Second-order bounds on the inverse-distance sum at Al in alane

Alane, AlH₃, is trigonal planar, in the yz plane with one bond along z. It has Al–H = 1.59 Å. Ĥ is the Coulomb Hamiltonian of 6 electrons (10 more are frozen) in 11 orbitals: 3a₁′² 2e′⁴ of Hartree–Fock (RHF) in cc-pVDZ, and the span of their 8 most occupied MP2 natural virtuals. Its rounded integrals define a finite-basis problem, not the continuum one. Energies are in Eh, with totals counted from E(RHF) = −243.632 Eh. The Fock levels are 3a₁′ −0.569 (52% on H), 2e′ −0.430 (70% on H), 2a₂″ 0.282 (100% on Al), 4a₁′ 0.409, 3e′ 0.457, 4e′ 0.594 and 1e″ 0.656. Percentages are uncertified weights of orbitals on sets of like atoms and, below, of vectors in excitations i → a of the RHF determinant (only the largest are listed).

ψ is the lowest of 2361 ¹A₁ states (in C₂v), and A is the inverse-distance sum at Al, Σ1/r over the active electrons, with r measured from the Al nucleus (in a₀⁻¹). Operators are projected on these states. Enclose ⟨A⟩ in ψ with a width quadratic in the error of the trial states φ: the normalized Møller–Plesset wavefunctions through a given order. A sharp floor under the second level may be used. Bounds are rounded outwards. Widths are taken from the printed bounds; other table entries, intermediate steps and diagnostics use unrounded values.

As exceptions, shares of the width and ratios quoted in the text come from the printed numbers. The bound s on the sine of φ's angle to ψ is rounded up.

The one-electron matrix of A has the rounded eigenvalues 0.243 (×2), 0.319, 0.352 (×2), 0.354 (×2), 0.471, 0.563 (×2), 0.572. Filling the unrounded ones from either end with 3 pairs gives A₋ = 1.6 ≤ A ≤ A₊ = 3.4. The second ¹A₁ level (67% 2e′ → 4a₁′), rounded down, is β = 0.510. A verified Cholesky factorization of Ĥ − β plus a rank-one term proves that only ψ lies below it (this step needs the whole matrix, and is not timed below). Let E and a be the means in φ, r = (Ĥ − E)φ, σ = ‖r‖ and f = (A − a)φ. By Temple and Eckart, the sine of φ's angle to ψ is at most s = σ/√(σ² + (β − E)²).

For x ⊥ φ, subtracting [Ĥ, |x⟩⟨φ| − |φ⟩⟨x|] from A leaves ⟨A⟩ unchanged since ψ is an eigenstate (the hypervirial theorem). In φ, the mean becomes a′ = a − 2⟨r, x⟩ and the spread ρ = ‖f − Kx‖, where K is Ĥ − E projected off φ. Splitting ψ along and across φ then puts ⟨A⟩ between a′ ∓ 2sρ + s²(A∓ − a′ ∓ 2σ‖x‖), and solving Kx ≈ f removes the term linear in s.

Order 3 has E = −0.0619 and σ = 0.01537, so s = 0.01537/√(0.01537² + 0.5719²) ≈ 0.0269. It has a = 2.40692, ‖f‖ = 0.3039 and ⟨r, f⟩ = −0.000332. On f, K has mean 0.78099 and root mean square 0.78751, so the best multiple is x = (0.78099/0.78751²) f = 1.26 f, with ρ = 0.3039×√(1 − (0.78099/0.78751)²) ≈ 0.0390. With x minimizing ρ among m vectors f, Kf, …:
m | ms | ρ | ‖x‖ | a′ | 2sρ | lower | upper
0 | – | 0.304 | 0 | 2.40692 | 0.0163 | 2.390 | 2.424
1 | 8 | 0.0390 | 0.383 | 2.40775 | 0.00210 | 2.4050 | 2.4106
2 | 17 | 0.0138 | 0.393 | 2.40792 | 0.000740 | 2.4065 | 2.4094
4 | 28 | 0.00302 | 0.395 | 2.40802 | 0.000162 | 2.4072 | 2.4090
8 | 42 | 0.000121 | 0.395 | 2.40802 | 6.48×10⁻⁶ | 2.4074 | 2.4088
16 | 63 | 1.92×10⁻⁷ | 0.395 | 2.40802 | 1.03×10⁻⁸ | 2.4074 | 2.4088

At m = 8 the bounds are 2.40802 − 6.48×10⁻⁶ − 0.000722×(0.808 + 0.012) and 2.40802 + 6.48×10⁻⁶ + 0.000722×(0.992 + 0.012). The two terms in ρ are then 0.93% of the width, against 96% at m = 0. The last x is 51% 2e′ → 4e′, 28% 3a₁′ → 4a₁′ and 16% 2e′ → 3e′, and its largest contributions to a′ − a are 0.00047 (3a₁′ → 4a₁′), 0.00023 (2e′ → 3e′) and −0.00014 (2e′ → 4e′).

Diagonalization gives 2.4080256, from which these errors are counted. Each row uses the first m within 15% of its best width, and the last column divides its width by 0.00685, the distance from RHF's 2.40118 to the uncertified true 2.40803 (A₋ or A₊ marks a bound no better than that):
φ | dimension | σ | s | error of a | of the last a′ | width at m = 0 | m used | lower | upper | relative width
RHF | 1 | 0.291 | 0.496 | −0.0068 | −0.00036 | 1.2 | 2 | 2.10 | 2.75 | 95
order 1 | 98 | 0.0933 | 0.163 | −0.0060 | 1.6×10⁻⁵ | 0.26 | 4 | 2.382 | 2.438 | 8.2
order 2 | 1275 | 0.0371 | 0.0648 | −0.0028 | −7.6×10⁻⁶ | 0.087 | 4 | 2.4039 | 2.4128 | 1.3
order 3 | 2361 | 0.0154 | 0.0269 | −0.0011 | −3.1×10⁻⁶ | 0.034 | 8 | 2.4074 | 2.4088 | 0.20
order 4 | 2361 | 0.00635 | 0.0112 | −0.00040 | −7.4×10⁻⁷ | 0.015 | 8 | 2.40792 | 2.40816 | 0.035
order 6 | 2361 | 0.00106 | 0.00185 | −4.6×10⁻⁵ | −2.8×10⁻⁸ | 0.0024 | 8 | 2.4080224 | 2.4080293 | 0.0010

From order 1 to order 6, s falls 88-fold, the plain width 110-fold and the corrected one 8100-fold. The RHF value, 2.40118393, is first excluded by order 2, and order 6 proves that correlation in this space raises ⟨A⟩ by 0.0068384 to 0.0068454 a₀⁻¹. Of the uncertified shift, 0.00685, changes of occupation (chiefly 3a₁′ −0.026, 2e′ −0.067, 4a₁′ +0.027, 3e′ +0.028 and 1e″ +0.015) supply 0.00176. The other 0.00509 is off-diagonal, A_pq times the density matrix, with its largest terms from 3a₁′–4a₁′ (2×0.126×0.0194 ≈ 0.0049), 2e′–4e′ (4×0.128×(−0.00495) ≈ −0.0025) and 2e′–3e′ (4×0.0618×0.00906 ≈ 0.0022).